Extended Bose–Hubbard model on the pyrochlore lattice at filling 1/2

Each site of the infinite pyrochlore lattice (corner-sharing tetrahedra) holds any number of bosons, n = b†b. A site has 6 neighbours.
H = −Σ_⟨ij⟩ K_ij + 6 Σ_⟨ij⟩ n_i n_j + Σ u_i, with K_ij = b_i†b_j + h.c. and u = 15n(n − 1).
Bound e, the lowest energy per site at mean density ⟨n⟩ = 1/2.

Bounds and percentage ranges are rounded outwards (lower ends down, upper ends up), and the tail's coefficients down. Gaps and other percentages come from the printed numbers.

Anderson's bound writes H as a sum of overlapping cluster Hamiltonians h, each at least its lowest level. Single bonds need no chemical potential here. Each h conserves N = Σ n, so small N can be diagonalized (levels at or near the minimum are rounded down, to certified floors). For the tail of large N, h is bounded by a sum of one-site floors, since ±K_ij ≤ n_i + n_j, and n_i n_j ≥ 0.
A bond has h = −K₁₂ + 6n₁n₂ + (1/6)(u₁ + u₂). On |1, 1⟩, |2, 0⟩ (symmetrized) it is [6, −2; −2, 5]. For N = 0…2 the lowest levels are 0, −1.0001, 3.438. For whole n the floor is 2.5n² − 3.5n ≥ 3n − 4 on each end, so h ≥ 3N − 8, which is at least 1 from N = 3 on. So e ≥ 3 × (−1.0001) ≥ −3.001.

For the star of bonds around a site, let h be 0.34u − 8.23n at the centre, plus the mean of 0.66u − 8.24n − 3K + 18n n_centre over its 6 neighbours. For N = 0…5 the lowest levels are 0, −8.442, −8.4601, −7.16, −6.769, −7.404, and none is below −8.445 from there to N = 15. For whole n the floor is 5.1n² − 16.33n ≥ 5n − 22.26 on the centre and 1.65n² − 3.5234n ≥ 5n − 10.7202 on each of 6 tips, so h ≥ 5N − 86.5812, which is at least −6.5812 from N = 16 on. The stars add up to H with u replaced by u − 16.47n, so e ≥ 8.235 − 8.4601 ≥ −0.226.

Trial states bound e from above. The best Gutzwiller product of one-site states that was found has probabilities P(0), P(1), … ≈ 0.510, 0.480, 0.010, <0.001, … with |⟨b⟩| = 0.59. From its unrounded amplitudes, on-site energy 0.303, neighbours' interaction 4.5 and hopping −2.115 give e ≤ 2.688. Products of clusters of 2 sites, holding 1/6 of the bonds, give 2.513. Those of 3 sites, holding 1/3 of the bonds, give 2.385. Those of 4 sites, holding 1/2 of the bonds, give 2.258.

In the table, a cluster's bonds first have equal weights within a class, each with its share of its ends. Then each u, n, K_ij and n_i n_j gets its own weight. The chemical potential is optimized for every entry. Sectors up to the listed N are certified one by one, on symmetric states, which hold the lowest level by Perron–Frobenius. A double star is a bond and every bond that touches it. A star's rim is the bonds among its tips. 'With all neighbours' adds every adjacent site, and all bonds among them. A 4-clique is four mutually bonded sites. An asterisk means that the tail's floor is reached, so a higher N could do better. Gaps from the reweighted bounds to 2.258 are relative to T = 2.06, the size of the hopping energy in the cluster product.
clusters | sites | N ≤ | states in the largest sector | e ≥ (equal) | e ≥ (reweighted) | gap | seconds
bonds | 2 | 24 | 13 | −3.001 | −3.001 | 255% | 0.07
triangles | 3 | 6 | 7 | 0.438 | 0.438 | 88% | 0.06
4-cliques | 4 | 6 | 9 | 0.567 | 0.567 | 82% | 0.04
stars | 7 | 21 | 1844 | −0.212 | −0.209 | 120% | 1
stars with their rims | 7 | 21 | 7981 | 1.171 | 1.514 | 36% | 7
double stars | 10 | 17 | 74047 | 0.064* | 0.938* | 64% | 34
bonds with all neighbours | 10 | 17 | 74047 | 0.708* | 1.096* | 56% | 74

Once averaged over the lattice's symmetries, a state has the same ⟨n⟩, ⟨u⟩ and ⟨K⟩ throughout each class, and reweighting exploits that. The optimum of the equally weighted stars with their rims has these uncertified averages:
part | averages | its best share of the class's u or K
α: 1 site of degree 6 | ⟨n⟩ = 0.41, ⟨u⟩ = 0.29 | 0.56
β: 6 sites of degree 3 | ⟨n⟩ = 0.53, ⟨u⟩ = 0.46 | 0.44
6 bonds α–β | ⟨K⟩ = 0.65 | 1.00
6 bonds β–β | ⟨K⟩ = 0.93 | <0.01
After reweighting, ⟨u⟩ = 0.37 on sites and ⟨K⟩ = 0.75 to 0.83 on bonds. Leaving the weights of n, of u or of the bonds unoptimized gives 1.429, 1.361 or 1.177. With all weights free, also making equivalent sites agree on every P(n) up to n = 4 adds nothing visible. At the reweighted optimum (1.514) the 7-site cluster has N = 2, 3 and 4 with weights 0.06, 0.39 and 0.55, and P(n) ≈ 0.512, 0.476, 0.012, <0.001, … on a site of degree 6, against 0.511, 0.479, 0.010, <0.001, … in the cluster product. Thus 1.514 ≤ e ≤ 2.258, and the Gutzwiller bound is too high by 20% to 57% of T.

With the hopping scaled by s, using reweighted 4-cliques:
s | e ≥ | Gutzwiller e ≤ | its largest |⟨b⟩|
1/4 | 2.462 | 3.001 | <0.01
1/2 | 1.866 | 3.001 | <0.01
3/4 | 1.230 | 3.001 | 0.01
5/4 | −0.116 | 2.143 | 0.61
3/2 | −0.813 | 1.569 | 0.63
2 | −2.233 | 0.350 | 0.65
As e is concave in s, the true hopping energy at s = 1 is at least (−2.233 − 2.258)/1 = −4.491 and at most (2.258 − 2.462)/0.75 = −0.272.